Slowest relaxation of a stirred mixture of 4 species

N particles react by
A + B ⇌ 2C, k = 3 forward, 1 back
A + C ⇌ 2C, k = 3 forward, 1 back
A + D ⇌ 2B, k = 3 forward, 1 back
A + D ⇌ B + C, k = 3 forward, 1 back
A + D ⇌ C + D, k = 3 forward, 1 back
2B ⇌ B + D, k = 1 forward, 1 back
at rates k·nn′/N, or k·n(n − 1)/N for like reactants. Bound the master equation's least nonzero decay rate Δ, over all compositions, as N → ∞.

All bounds are rounded outwards (lower ones down, upper ones up). The percentage width comes from the printed bounds.

Write dp/dt = −Hp/N. Detailed balance holds at A:B:C:D = 1:3:3:3, so H is similar to a sum of positive terms hᵢⱼ, one for each pair of particles. Two particles: H = [[3,0,−2], [0,3,−2], [−3,−3,4]] on AB,AC,CC; H = [[9,−2,−1,0,−1], [−3,4,0,−1,0], [−3,0,1,0,0], [0,−2,0,1,0], [−3,0,0,0,1]] on AD,BB,BC,BD,CD; and H = 0 on any other pair. So a pair term has norm at most 10.571.

Upper bounds. The fractions obey a′ = −3ab − 3ac − 9ad + b² + bc + 2c² + cd, b′ = −3ab + 9ad − 3b² − bc + bd + c², c′ = 6ab + 3ac + 6ad − bc − 3c² − cd, d′ = −6ad + 2b² + bc − bd. Near an equilibrium, linear observables are eigenfunctions up to an error of order 1/√N, so each nonzero eigenvalue x of the linearized dynamics is at least Δ. Among the species present, its matrix is minus the Jacobian. For absent species it is instead minus the rate matrix of one such particle in that background, which counts as lost when a reaction leaves two of them. For example, by composition A:B:C:D,
1:0:0:0 has [[0,0,0,0], [0,3,0,0], [0,0,3,0], [0,0,0,9]], x(x − 3)²(x − 9) = 0, so Δ ≤ 3.
0:0:0:1 has [[9,0,−1,0], [0,1,0,0], [−3,0,1,0], [0,0,0,0]], x(x − 1)(x² − 10x + 6) = 0, so Δ ≤ 5 − √19 ≤ 0.6412.
1:3:3:3 has [[45,−6,−15,6], [−18,21,−3,−12], [−45,−3,21,−3], [18,−12,−3,9]]/10, x(100x³ − 960x² + 2061x − 459) = 0, so Δ ≤ 0.2514.

Lower bounds. H² sums products of pair terms that coincide (≥ 0), share one particle (T) or are disjoint (R ≥ 0). If T + tR ≥ κH for n particles and some fixed t, averaging over the n-subsets of N particles gives T + tR(n − 3)/(N − 3) ≥ κH(N − 2)/(n − 2). For large N the left side is at most H², so Δ ≥ κ/(n − 2).

Lower bounds on Δ as n grows. Knabe's version uses only the n-particle gap ε and the pair term's norm, and the other columns are κ/(n − 2):
n | largest matrix | gap ε of H ≥ | Knabe (ε − 10.571)/(n − 2) | t = 0 | t = 1 | t = 100 | seconds
3 | 18 | 0.474 | none | fails (≈ −2.7) | fails (≈ −2.7) | fails (≈ −2.7) | 0.02
4 | 33 | 0.7179 | none | fails (≈ −1.2) | fails (≈ −0.87) | fails (≈ −0.088) | 0.02
5 | 54 | 0.9507 | none | fails (≈ −0.77) | fails (≈ −0.41) | 0.132 | 0.03
7 | 118 | 1.438 | none | fails (≈ −0.36) | fails (≈ −0.12) | 0.228 | 0.06
10 | 284 | 2.196 | none | fails (≈ −0.13) | 0.0293 | 0.2438 | 0.5

So 0.2438 ≤ Δ ≤ 0.2514, a width of 3.0% of the upper bound. A worst state (uncertified) at n = 10, t = 100 has mean composition 11:27:30:32%, against 10:30:30:30% for the best equilibrium above.